Gap of an XYZ ferromagnet at its factorizing field on the cubic lattice

Spins ½ sit on the cubic lattice (each site has 6 neighbours). H sums a term h over the bonds: P + (2/3)Q, where P projects on 3|↑↑⟩ − 5|↓↓⟩ and Q on the singlet. Bound the least nonzero level Δ in the limit of large tori.

All bounds are rounded outwards (lower ones down, upper ones up). The percentage width comes from the printed bounds.

In Pauli matrices, h = 5/12 − (79/204)XX′ + (11/204)YY′ + (1/12)ZZ′ − (2/17)(Z + Z′). The two uniform products of |↑⟩ ± (√15/5)|↓⟩ have zero energy, and overlap by 1/4 per site.

Upper bounds. Call one ground state's spin 0 and the orthogonal spin 1. Then h gives 01 the energy 79/102 and 11 the energy 2/17, with amplitude 11/102 for 01 ↔ 10 and −√15/17 for 01 ↔ 11. Waves of a few flips become orthogonal to both ground states on large tori. One flip spread evenly over all sites costs 6 × 15/17 = 90/17. The normalized uniform waves of one flip and two on bonds have the matrix [[90/17,−6√5/17], [−6√5/17,401/51]], whose lowest level gives Δ ≤ 5.08. The best one-flip Bloch wave found gives Δ ≤ 4.00001. Allowing up to 4 moves away from one flip gains nothing in the first 6 digits.

Lower bounds come from H² ≥ γH. In H², products of disjoint bonds are ≥ 0, and adjacent ones obey {h,h′} ≥ −c(h + h′), with c set by the worse parity sector of three spins:
on ↓↑↑, ↑↓↑, ↑↑↓, ↓↓↓: h + h′ = [[61,−34,0,−45], [−34,68,−34,0], [0,−34,61,−45], [−45,0,−45,150]]/102, {h,h′} = [[1836,−2074,3181,−4905], [−2074,2312,−2074,3060], [3181,−2074,1836,−4905], [−4905,3060,−4905,11250]]/10404, c = 0.2162 ≤ 0.217
Also (2/3)h ≤ h² ≤ h. So each bond is left with γ = 2/3 − 10 × 0.217 ≈ −1.5, which proves nothing.

Knabe's argument squares the star of bonds at each site, which counts each adjacent pair once and each h² twice. The star of 6 has gap ≥ 0.741. Then each bond is left with γ = 0.741 + 0.741 − 1, and Δ ≥ 0.482.
The squares of bonds have gap ≥ 1.187 (a root of 867x³ − 6069x² + 12910x − 8224). Square each instead, correct the count of h², and pay c for the adjacent pairs left over. Then each bond is left with γ = 4 × 1.187 − 3 − 2 × 0.217, and Δ ≥ 1.314.

A semidefinite program instead splits H² − γH, sharing out its nearby products and each P and Q among clusters so that every cluster's operator is ≥ 0:
clusters added | shapes so far | unknown weights | Δ ≥ | seconds
three connected sites | 2 | 4 | fails (≈ −1.3) | 0.01
a site with its neighbours and all their mutual bonds | 3 | 8 | 0.664 | 0.1
loops of 4 sites | 4 | 12 | 2.10 | 0.2
all connected sets of 4 | 10 | 48 | 2.10 | 0.2
all connected sets of 5 | 33 | 297 | 2.44 | 1
two loops with a common bond, up to 7 sites | 35 | 325 | 3.99991 | 1
Without the products of disjoint bonds, the last row would give 0.664.

So 3.99991 ≤ Δ ≤ 4.00001, a width of 0.0025% of the upper bound.